Bounds on the lowest ²A₂″ and ⁴E″ levels of three electrons on six charges 3/4 (triangular prism, R = 2.5 bohr)

Three electrons move in the continuum around fixed point charges: a right triangular prism with every edge R has X(1), X(2) and X(3) at its base, and X(4), X(5) and X(6) above them in that order, where R = 2.5. In atomic units Ĥ = h₁ + h₂ + h₃ + 1/r₁₂ + 1/r₁₃ + 1/r₂₃, with h = −∇²/2 − (3/4)/r_X(1) − (3/4)/r_X(2) − (3/4)/r_X(3) − (3/4)/r_X(4) − (3/4)/r_X(5) − (3/4)/r_X(6). Energies omit the Coulomb energy among the centres, 9·(9/16)/2.5 + 6·(9/16)/3.5355 ≈ 2.980. The point group is D3h, with X(1) at (1.44, 0, −1.25) and the others placed by symmetry. In each of the sectors ²A₂″ (transforming like z) and ⁴E″ (transforming like xz), the levels are E₀ ≤ E₁ ≤ …, with each multiplet counted once. Enclose E₀.

Bounds are rounded outwards (lower ones and ρ down, upper ones up). Percentage gaps come from the printed numbers.

The simplest bound unites the centres. With the hydrogen-like g_A = −∇²/2 − 4.5/r_A, h = (1/6)g_X(1) + (1/6)g_X(2) + (1/6)g_X(3) + (1/6)g_X(4) + (1/6)g_X(5) + (1/6)g_X(6), so dropping the repulsion and filling each g's shells gives at least −22.78125 for doublets (1s² 2s) and −15.1875 for quartets (1s 2s 2p). The states of h below −0.52 are counted by the eigenvalues above 1 of its Birman–Schwinger kernel. Expanding that in 1224 Sturmians, with a bound on the rest, shows that eigenvalue number 27 is at most 0.951, so there are only 26: 6×a₁′ + 3×a₂″ + 5×e′ + 3×e″ + a₂′. Gaussian orbitals |i⟩ approximate those, and 2×a₁′ + e′ more allow for correlation. Bounds on their residuals prove h ≥ Σ eᵢ|i⟩⟨i| − 0.52(1 − P), where P projects on all 30. These are the main ones used below, with their radius about the centre of charge and their e:

orbital | √⟨r²⟩ | e
1a₁′ | 1.85 | −1.8942
1a₂″ | 2.29 | −1.5242
1e′ | 2.35 | −1.4416
1e″ | 2.78 | −1.0996
2e′ | 3.2 | −0.9255
2a₂″ | 4.5 | −0.7774
3e′ | 4.6 | −0.7477
3a₂″ | 4.3 | −0.6285

Without repulsion a configuration has its bare energy, the sum of its e. Bazley's projection restores part of the repulsion: by Cauchy–Schwarz, 1/r₁₂ is at least the operator that is (Q r₁₂ Q)⁻¹ on a set Q of orbital pairs and 0 elsewhere. One use of it is to split Ĥ into pairs, as half the sum of hᵢ + hⱼ + 2/rᵢⱼ. Each term is then above −2.778 (³A₂″) as a triplet and −2.953 (¹A₁′) as a singlet. That gives (3/4)(−2.778 − 2.953) ≥ −4.299 for doublets, which have on average 3/2 pairs of each kind, and (3/2)(−2.778) ≥ −4.167 for quartets, whose three pairs are all triplets. With the three projected repulsions kept together, a state with an electron outside P is only known to lie above the other two electrons' bound plus that electron's −0.52. That is a ceiling on the bounds, at −3.338 − 0.52 = −3.858 for doublets and −3.088 − 0.52 = −3.608 for quartets. With all pairs in Q, the sectors with the lowest bounds are:

sector | lowest configuration | bare | configurations | E₀ ≥
²A₂″ | (1a₁′)² 1a₂″ | −1.8942 − 1.8942 − 1.5242 = −5.3126 | 778 | −4.146
²E′ | (1a₁′)² 1e′ | −1.8942 − 1.8942 − 1.4416 = −5.2300 | 1593 | −4.075
²A₁′ | 1a₁′ (1a₂″)² | −1.8942 − 1.5242 − 1.5242 = −4.9426 | 885 | ceiling
²E″ | (1a₁′)² 1e″ | −1.8942 − 1.8942 − 1.0996 = −4.8880 | 1404 | ceiling
²A₂′ | 1a₁′ (1e′)² | −1.8942 − 1.4416 − 1.4416 = −4.7774 | 710 | ceiling
⁴E″ | 1a₁′ 1a₂″ 1e′ | −1.8942 − 1.5242 − 1.4416 = −4.8600 | 657 | −3.871
⁴A₂′ | 1a₁′ (1e′)² | −1.8942 − 1.4416 − 1.4416 = −4.7774 | 357 | −3.799
⁴E′ | 1a₁′ 1a₂″ 1e″ | −1.8942 − 1.5242 − 1.0996 = −4.5180 | 693 | ceiling
⁴A₂″ | 1a₁′ 1e′ 1e″ | −1.8942 − 1.4416 − 1.0996 = −4.4354 | 347 | ceiling
⁴A₁″ | 1a₁′ 1e′ 1e″ | −1.8942 − 1.4416 − 1.0996 = −4.4354 | 313 | ceiling

The next bare energies in ²A₂″ are (1a₁′)² 2a₂″ at −4.5658, 1a₁′ 1e′ 1e″ at −4.4354 and (1a₁′)² 3a₂″ at −4.4169. The next bare energies in ⁴E″ are 1a₁′ 1e′ 1e″ at −4.4354, 1a₁′ 1a₂″ 2e′ at −4.3439 and 1a₁′ 1a₂″ 3e′ at −4.1661. With Q limited to pairs of the lowest orbitals (34 s in all), the ceiling and the first two levels' bounds are:

orbitals | ²A₂″ ceiling | E₀ ≥ | E₁ ≥ | ⁴E″ ceiling | E₀ ≥ | E₁ ≥
2 | −3.889 | −4.436 | −4.436 | −3.856 | −4.548 | −4.436
4 | −3.879 | −4.187 | −4.136 | −3.627 | −4.119 | −4.032
6 | −3.878 | −4.175 | −4.135 | −3.623 | −4.029 | −3.903
8 | −3.867 | −4.161 | −4.124 | −3.615 | −4.020 | −3.888
13 | −3.864 | −4.156 | −3.973 | −3.612 | −3.879 | −3.725
19 | −3.863 | −4.154 | ceiling | −3.611 | −3.878 | −3.634
26 | −3.861 | −4.150 | ceiling | −3.610 | −3.874 | ceiling
27 | −3.858 | −4.148 | ceiling | −3.609 | −3.873 | ceiling
30 | −3.858 | −4.146 | ceiling | −3.608 | −3.871 | ceiling

For a normalized ψ of K symmetrized correlated Gaussians, λ = ⟨Ĥ⟩ is an upper bound and r = (Ĥ − λ)ψ is the residual. If λ < ρ ≤ E₁, then (Ĥ − E₀)(Ĥ − ρ) ≥ 0, which gives Temple's E₀ ≥ λ − ‖r‖²/(ρ − λ). Even with half its kinetic energy, h is certified to stay above −2.2. So with T the electrons' kinetic energy and any s > 0, Ĥ + c ≥ (T + s)/2 for c = 6.6 + s/2. Dividing the product by Ĥ + c discounts the residual's short wavelengths, and gives the weighted bound E₀ ≥ λ − μ(ρ + c)/(ρ − λ) for a certified μ ≥ 2⟨r|(T + s)⁻¹|r⟩. Both norms are rounded up far enough to cover the rounding of λ.

²A₂″ has ρ = −3.858, s = 1 and c = 7.1:

K | λ | ‖r‖² | μ | Temple's bound | weighted bound | seconds
1 | −3.999 | 0.589 | 0.180 | −8.18 | −8.138 | 0.5
2 | −4.075 | 0.462 | 0.0742 | −6.21 | −5.184 | 0.9
4 | −4.098 | 0.291 | 0.0330 | −5.32 | −4.544 | 2.2
8 | −4.109 | 0.189 | 0.0169 | −4.862 | −4.328 | 5.3
16 | −4.1160 | 0.129 | 0.00521 | −4.616 | −4.1815 | 20
32 | −4.1178 | 0.0745 | 0.00195 | −4.405 | −4.1422 | 56
64 | −4.11845 | 0.0509 | 0.000566 | −4.314 | −4.12550 | 230

In the last row ρ − λ = 0.26045, so the weighted bound subtracts 0.000566·3.242/0.26045 ≤ 0.00705.

⁴E″ has ρ = −3.608, s = 1 and c = 7.1:

K | λ | ‖r‖² | μ | Temple's bound | weighted bound | seconds
1 | −3.738 | 0.506 | 0.158 | −7.64 | −7.983 | 0.4
2 | −3.814 | 0.418 | 0.0635 | −5.85 | −4.891 | 0.8
4 | −3.835 | 0.284 | 0.0319 | −5.09 | −4.326 | 2.2
8 | −3.844 | 0.224 | 0.0187 | −4.794 | −4.121 | 5.9
16 | −3.8520 | 0.168 | 0.00631 | −4.541 | −3.9424 | 19
32 | −3.8541 | 0.0942 | 0.00254 | −4.237 | −3.8902 | 64
64 | −3.8549 | 0.0560 | 0.000890 | −4.082 | −3.8675 | 210

In the last row ρ − λ = 0.2469, so the weighted bound subtracts 0.000890·3.492/0.2469 ≤ 0.0126.

Here are the lower bounds together. In brackets is each one's gap to the best upper bound, relative to the ionization energy (the ion's ground energy, from a separate trial function, less this level's upper bound: −3.326 + 4.118 = 0.792 for ²A₂″) and the mean electron repulsion (0.939 for ⁴E″).

method | ²A₂″ | ⁴E″
united centres | −22.782 (2357%) | −15.188 (1207%)
bare | −5.3126 (151%) | −4.8600 (107%)
pairs | −4.299 (23%) | −4.167 (33%)
Bazley, 30 orbitals | −4.146 (3.5%) | −3.871 (1.7%)
Temple | −4.314 (25%) | −4.082 (24%)
weighted | −4.12550 (0.89%) | −3.8675 (1.3%)
E₀ ∈ | [−4.12550, −4.11845] | [−3.8675, −3.8549]

⁴E″ − ²A₂″ is in [0.25095, 0.27060], and the first row whose bound on ⁴E″ proves that order is "Bazley, 30 orbitals". Adding at most 2.980 for the centres puts ²A₂″ below −1.138, at least 0.294 below separated centres with one 1s electron on a charge 3/4, one 1s electron on another charge 3/4 and one 1s electron on another charge 3/4 (−9/32 − 9/32 − 9/32 = −0.84375), which is not the only way to break up. Adding at most 2.980 for the centres puts ⁴E″ below −0.874, at least 0.030 below separated centres with one 1s electron on a charge 3/4, one 1s electron on another charge 3/4 and one 1s electron on another charge 3/4. The lowest doublet is ²A₂″, as the same methods give ²E′ ≥ −4.075 and at least −3.858 in every other sector. The lowest quartet is ⁴E″, as the same methods give ⁴A₂′ ≥ −3.799 and at least −3.608 in every other sector. The last trial functions have these means, which are not bounds (Σ runs over the electrons or their pairs, and equivalent centres are averaged):

state | kinetic energy | r₁₂ | Σ1/rᵢⱼ | Σ1/r_X(1)
²A₂″ | 1.169 | 3.31 | 1.071 | 1.413
⁴E″ | 1.409 | 3.58 | 0.939 | 1.378